Diffusion coefficient of a generalized exclusion process with up to 3 particles a site

Each site of an infinite chain holds 0 to 3 particles. Strings of adjacent sites change at these rates:
10 ⇌ 01: 1 both ways
11 ⇌ 02: 4 both ways
12 ⇌ 03: 2 both ways
20 ⇌ 11: 4 both ways
21 ⇌ 12: 3 both ways
22 ⇌ 13: 2 both ways
30 ⇌ 21: 2 both ways
31 ⇌ 22: 2 both ways
32 ⇌ 23: 2 both ways
In equilibrium the sites are independent, and 0, 1, 2, 3 have probabilities 1/4, 1/4, 1/4, 1/4. Particles are conserved, so there is no gap: if nothing else is conserved, hydrodynamics predicts that a wave of small wave number k relaxes at the rate Dk². Bound the Green–Kubo coefficient D.

Bounds are rounded outwards (lower ones down, upper ones up). Percentages come from the printed bounds, and the one after “at least” is rounded down.

The density is 3/2, and the particle number's variance per site is χ = 5/4. By the Varadhan–Spohn formula, Dχ is the infimum of ΣPc(d + δG)². The sum is over the forward moves, of probability P, rate c and particle displacement d, and δG is the change in any weighted count G of local patterns. G = 0 gives Dχ ≤ (1/16) + (1/16)(4) + (1/16)(2) + (1/16)(4) + (1/16)(3) + (1/16)(2) + (1/16)(2) + (1/16)(2) + (1/16)(2) = 11/8, so D ≤ 11/10.

Upper bounds. Let N count a pattern, with * for any site. Scaling one count optimally removes b²/A, where b = ΣPc·d·δG and A = ΣPc·δG². For G = N(23) − N(32), the flux Pc splits by (d, δG) as (1, −1): 7/32, (1, 0): 211/256, (1, 1): 37/128, (1, 2): 11/256. The distinct gains from a pattern of up to 2 sites that contains no 0, alone or less its mirror image:
G | b | A | D ≤
N(12) | −1/64 | 77/128 | 1.100
N(23) | 5/64 | 21/64 | 1.086
N(12) − N(21) | −1/32 | 119/128 | 1.100
N(23) − N(32) | 5/32 | 87/128 | 1.072
Together, N(23) − N(32), N(13) − N(31) and N(12) − N(21) have A = [[87,−57,56], [−57,86,−61], [56,−61,119]]/128 and b = (5/32, 0, −1/32). The weights −A⁻¹b = (−0.452, −0.196, 0.146) remove b·A⁻¹b, and give D ≤ 1.040.

Lower bounds. Take other reversible rates a, of either sign, on the same moves, such that forward minus backward rates in a window equal h(window less its last site) − h(window less its first). Then ΣPa·δG = 0 for every G, and Cauchy–Schwarz gives Dχ ≥ (ΣPad)²/Σ(Pa²/c).
With each rule padded to 2 sites, take a = 3 for 10→01, 6 for 11→02, 8 for 12→03, 6 for 20→11, 11 for 21→12, 5 for 22→13, 8 for 30→21, 5 for 31→22, 2 for 32→23. Then h = 3[1] + 6[2] + 8[3], where brackets test a pattern. So Dχ ≥ (27/8)²/(475/48), and D ≥ 0.9208.

Optimizing over all patterns, or all such rates, within a window:
sites | independent choices of a | D ≥ | D ≤ | seconds
2 | 3 | 0.9211 | 1.040 | 0.01
3 | 3 | 0.9211 | 1.0364 | 0.07
4 | 24 | 1.0263 | 1.0359 | 1
5 | 78 | 1.0287 | – | 1

So 1.0287 ≤ D ≤ 1.0359, a width of 0.70% of the upper bound. The uncorrelated estimate G = 0 is too high by at least 6.1%. With the same rates at other densities (a on 4 sites, G on 3):
density | bound from G = 0 | D ≥ | D ≤
51/410 | 1.260 | 1.253 | 1.255
9/20 | 1.281 | 1.254 | 1.257
51/20 | 1.227 | 1.189 | 1.194
1179/410 | 1.616 | 1.610 | 1.611